A spin glass with local fields on the maple-leaf lattice, repeating every 24 sites

The infinite maple-leaf lattice consists of the integer points (x, y) with x + 3y not divisible by 7, with metric R² = x² + xy + y². Spins σ = ±1 have H = −Σ J σσ′ − Σ η σ, with bonds on the pairs at R² = 1. The couplings have periods (6,−2) and (2,4). A cell's sites are a (4,−1), b (5,−1), c (1,0), d (2,0), e (3,0), f (4,0), g (5,0), h (0,1), i (1,1), j (2,1), k (3,1), l (5,1), m (6,1), n (0,2), o (2,2), p (3,2), q (4,2), r (5,2), s (6,2), t (1,3), u (2,3), v (3,3), w (4,3), x (1,4). Two letters name a bond, which may cross into the next cell. Unless listed, J = 1 and η = 0.

Sample 1: J = −1 on cd, ci, cv, cw, dw, ek, mn, mr, ms, qw, tu; η = −1 on b, p; η = 1 on c, l, r, s; η = −2 on n, v; η = 2 on a.
Sample 2: J = −1 on cd, ci, de, dw, ef, fg, ot, pq, qw, st, uv; η = −1 on m; η = 1 on f, p, v, w; η = −2 on l; η = 2 on a, j, u.
Sample 3: J = −1 on bg, ci, in, ln; η = −1 on v; η = 1 on r; η = −2 on f, i; η = 2 on t, u.
Sample 4: J = −1 on af, bx, di, ij, jo, lr, pv; η = −1 on d; η = 1 on w; η = −2 on o, t; η = 2 on j, n, u, x.

Bound each sample's ground-state energy per cell, E₀, over all configurations of the infinite lattice.

Per cell, E = −S + 2W, where S is the sum of the strengths |J| and |η|, and W is that sum over the broken (positive) terms. A loop with a negative product of J, or a path [a…b] with a negative product of J and its two end fields, must break one of these terms. If such loops and paths are weighted so that those through each term add to at most its strength, their total weight is at most W. Those tried here repeat no letter, paths have at most 6 terms, and loops must close in the infinite lattice.

Sample 1 has S = 72. Its shortest candidates have 3 terms ([ab], [ln], cdw, chi, efk, ejk, lmn, lmr, mst, otu, qrw, qvw, tux), and the best weights give W ≥ 9. Breaking ab, cd, ch, ek, lm, ms, qw, tu, l in every cell (a single letter is a field) would pay for these, but gives cidw no break. Allowing up to 4, 5 terms (49, 134 candidates) gives 21/2, 12.
The certificate puts weight 1 on cdw, chi, ejk, lmr, mst, otu, qvw, [ab], [ln], [pqr], [afgn], [sxuv]. So E₀ ≥ −72 + 2·12 = −48.
Setting σ = +1 only on c, m breaks ch, dw, ek, lm, mt, qw, tu, a, l, r, s, so W = 12 and E₀ = −48. The shortest loops and paths proved 75% of W.

Sample 2 has S = 73. Its shortest candidates have 3 terms ([uv], aef, bfg, chi, dej, efk, mst, otu, pqv, puv, qrw, qvw, stx), and the best weights give W ≥ 9. Breaking bf, ch, de, ef, ot, pq, qw, st, uv in every cell would pay for these, but gives abgf no break. Allowing up to 4, 5 terms (42, 113 candidates) gives 11, 13.
The certificate puts weight 1 on chi, dej, efk, pqv, qrw, [uv], bfgh, [abgl], [asrl], [jidw]; 1/2 on mst, otu, stx, otxu, [mtu], [msxu]. So E₀ ≥ −73 + 2·13 = −47.
Setting σ = −1 only on d, g, h, i, l, m, n, q, r, s breaks as, bg, bh, ch, dj, ef, ij, mt, ot, qv, rw, sx, uv, so W = 13 and E₀ = −47. The shortest loops and paths proved 69% of W.

Sample 3 has S = 70. Its shortest candidates have 3 terms ([uv], bfg, bgh, cdi, chi, gln, hin, lmn), and the best weights give W ≥ 5. Breaking bg, ci, hn, ln, uv in every cell would pay for these, but gives ghin no break. Allowing up to 4, 5 terms (20, 55 candidates) gives 5, 8.
The certificate puts weight 1 on bgh, cdi, hin, lmn, [uv], [fast], [fkpu], [ijot]. So E₀ ≥ −70 + 2·8 = −54.
Setting σ = −1 only on i breaks bg, di, hi, ij, ln, f, v, so W = 8 and E₀ = −54. The shortest loops and paths proved 63% of W.

Sample 4 has S = 74. Its shortest candidates have 3 terms ([dj], [dw], [ou], [tu], [tx], abf, abx, aef, cdi, jko, lmr, lqr, pqv, puv), and the best weights give W ≥ 10. Breaking ab, af, cd, jk, lr, ou, pv, tu, tx, d in every cell would pay for these, but gives cidw no break. Allowing up to 4 terms (43 candidates) gives 12.
The certificate puts weight 1 on abx, aef, cdi, jko, lqr, pqv, [dj], [ou], [tx], [jin], [opu], [tsx]. So E₀ ≥ −74 + 2·12 = −50.
Setting σ = +1 on the whole cell breaks af, bx, di, ij, jo, lr, pv, d, o, t, so W = 12 and E₀ = −50. The shortest loops and paths proved 83% of W.

All this took 0.2 s, with the cell's loops and paths already listed.